Band minimum with anisotropic spin–orbit coupling, in a hexagonal lattice with plane group p6

A spin-½ particle in the infinite plane has H = p² + 0.8 p₁σy − 0.4 p₂σx + V, where p₁ and p₂ are the components of −i∇ along ∇x and across it (on the side of ∇y), and

V = −0.4 C₁ + 0.2 C₂ + 0.3 C₃ + 0.2 C₄
C₁ = cos x + cos y + cos(x − y)
C₂ = cos(2x − y) + cos(x − 2y) + cos(x + y)
C₃ = cos 2x + cos 2y + cos(2x − 2y)
C₄ = cos(3x − 2y) + cos(2x + y) + cos(x − 3y)

The coordinates are the phases bᵢ·r of the cell's reciprocal basis, so ∇² = ∂x² + ∂x∂y + ∂y², with energies in units of ħ²b₁²/2m. Reciprocal vectors G = (h, j) have integer entries, and |G|² = h² + hj + j². Bound its least energy E₁ over all Bloch vectors. Γ is the point k = 0.

Bounds are rounded outwards (lower ones down, upper ones up), and squared distances are rounded up. Percentages come from the printed numbers.

Term by term V ≥ −(0.4×3 + 0.2×3 + 0.3×3 + 0.2×3) = −3.3, and subdividing the cell proves V ≥ v = −1.24. First bound E₀, the least energy of p² + V, whose eigenfunction is positive and so fully symmetric.

function | t = p² | mean square
f₁ = 1 | 0 | 1
f₂ = cos x + cos y + cos(x − y) | 1 | 3/2
f₃ = cos(2x − y) + cos(x − 2y) + cos(x + y) | 3 | 3/2
f₄ = cos 2x + cos 2y + cos(2x − 2y) | 4 | 3/2
f₅ = cos(3x − y) + cos(2x − 3y) + cos(x + 2y) | 7 | 3/2
f₆ = cos(3x − 2y) + cos(2x + y) + cos(x − 3y) | 7 | 3/2
f₇ = cos 3x + cos 3y + cos(3x − 3y) | 9 | 3/2
f₈ = cos(4x − 2y) + cos(2x − 4y) + cos(2x + 2y) | 12 | 3/2
f₉ = cos(4x − 3y) + cos(3x + y) + cos(x − 4y) | 13 | 3/2

C₁f₁ = f₂
C₂f₁ = f₃
C₃f₁ = f₄
C₄f₁ = f₆
Vf₁ = −0.4 f₂ + 0.2 f₃ + 0.3 f₄ + 0.2 f₆
C₁f₂ = (3/2) f₁ + f₂ + f₃ + (1/2) f₄
C₂f₂ = f₂ + f₄ + (1/2) f₅ + (1/2) f₆
C₃f₂ = (1/2) f₂ + f₃ + (1/2) f₅ + (1/2) f₆ + (1/2) f₇
C₄f₂ = (1/2) f₃ + (1/2) f₄ + (1/2) f₅ + (1/2) f₇ + (1/2) f₈ + (1/2) f₉
Vf₂ = −0.6 f₁ − 0.05 f₂ + 0.1 f₄ + 0.35 f₅ + 0.25 f₆ + 0.25 f₇ + 0.1 f₈ + 0.1 f₉

Orthogonal to f₁ and f₂, p² + V ≥ t + v ≥ 3 − 1.24 = 1.76. So E = −0.301 is a lower bound if the Schur complement of p² + V − E on f₁ and f₂ is nonnegative. Each other function lowers that by at most the product of its couplings over t + v − E, which leaves [[a, b], [b, c]], with
a = 0.301 − 0.06/2.061 − 0.135/3.061 − 0.06/6.061 ≥ 0.2178
c = 1.8765 − 0.015/3.061 − 0.2775/6.061 − 0.09375/8.061 − 0.015/11.061 − 0.015/12.061 ≥ 1.8115
|b| = |−0.6 − 0.045/3.061 − 0.075/6.061| ≤ 0.6271
As a > 0 and ac ≥ b², E₀ ≥ −0.301. From above, f₁ + u f₂ has energy (−1.2 u + 1.425 u²)/(1 + 1.5 u²), and u = 0.35 gives E₀ ≤ −0.207. More functions give −0.2759 ≤ E₀ ≤ −0.2758.

Without V the least energy is min [p² − 0.8 |p|] = −0.16, so E₁ ≥ −1.400. Multiplying the minimizing spinor plane wave by that eigenfunction gives E₁ ≤ E₀ − 0.16 ≤ −0.435. Completing squares, H = (p₁ + 0.4σy)² + (p₂ − 0.2σx)² − 0.2 + V. A gauge field, even a matrix one, can't bring the kinetic energy below that of the spinor's modulus, so this diamagnetic inequality gives E₁ ≥ E₀ − 0.2 ≥ −0.476. Or give a share s of p² to the spin terms and the rest to V, and add the two parts' least energies. These rows include the best of s = 0.1, 0.2, …, 0.9:

s | spin part ≥ | lattice part ≥ | E₁ ≥
0.3 | −0.534 | −0.358 | −0.892
0.5 | −0.320 | −0.439 | −0.759
0.7 | −0.229 | −0.561 | −0.790

V's symmetries that keep the two axes, with the spin turned to match, and time reversal leave 1/2 of the zone, a quadrilateral with corners (2/3, −1/3), (1/3, 1/3), (1/3, −2/3) and (−1/3, 2/3). Keep 218 spinor waves, and use H ≥ p² − 0.8 |p| − 1.24 on the rest, with |p| ≥ |G| − max |k|, in a Schur complement at energy 0.4, to get a lower matrix. Cut the domain into cells, and let μ be the lower matrix's least eigenvalue at k, which is at most the lowest band there. For any point c, μ − |k − c|² is concave in k, so its least value at the corners bounds the whole cell. With rounded entries, eight triangles give E₁ ≥ −0.495:

corners | μ there | c | squared distance to c | least difference
(1/6, 1/6), (0, 0), (−1/3, 2/3) | −0.432, −0.383, −0.423 | (−0.11, 0.37) | 0.062, 0.109, 0.072 | −0.495
(1/6, 1/6), (0, 1/2), (−1/3, 2/3) | −0.432, −0.394, −0.423 | (−0.07, 0.41) | 0.058, 0.020, 0.068 | −0.491
(1/6, 1/6), (1/3, 1/3), (0, 1/2) | −0.432, −0.423, −0.394 | (0.22, 0.26) | 0.017, 0.027, 0.054 | −0.450
(1/2, −1/2), (1/3, −2/3), (0, 0) | −0.394, −0.423, −0.383 | (0.19, −0.37) | 0.073, 0.067, 0.103 | −0.490
(1/2, 0), (1/3, 1/3), (1/6, 1/6) | −0.443, −0.423, −0.432 | (0.36, 0.13) | 0.019, 0.037, 0.032 | −0.464
(2/3, −1/3), (0, 0), (1/6, 1/6) | −0.423, −0.383, −0.432 | (0.37, −0.11) | 0.072, 0.109, 0.062 | −0.495
(2/3, −1/3), (1/2, −1/2), (0, 0) | −0.423, −0.394, −0.383 | (0.37, −0.19) | 0.067, 0.073, 0.103 | −0.490
(2/3, −1/3), (1/2, 0), (1/6, 1/6) | −0.423, −0.443, −0.432 | (0.41, −0.07) | 0.068, 0.020, 0.058 | −0.491

Ritz's value at about (0.402, 0), found by the bisection below, gives E₁ ≤ −0.448293. The slack is the distance to the best upper bound, as a share of E₀ − E₁ ≈ 0.172. Now bisect the worst cell repeatedly, each half keeping its parent's bound if that is better. Here the corner values and distances aren't rounded.

method | E₁ ≥ | slack | time
diamagnetic | −0.476 | 16% | –
sharing, s = 0.5 | −0.759 | 181% | –
two triangles | −0.757 | 179% | 0.1 s
eight triangles | −0.494 | 27% | 0.6 s
30 triangles | −0.4522 | 2.3% | 2.2 s
120 triangles | −0.448298 | 0.0029% | 8.7 s

So −0.448298 ≤ E₁ ≤ −0.448293. At Γ the band is at least −0.383, so the minimum isn't there. The spin terms gain between 1.07 and 1.08 times what they do without V. At other couplings:

spin–orbit terms times | E₀ − E₁ | without V | a near-best k
0.5 | [0.043, 0.044] | 0.040 | (0.20, 0)
1 | [0.172, 0.173] | 0.160 | (0.40, 0)
1.5 | [0.379, 0.380] | 0.360 | (0.41, 0)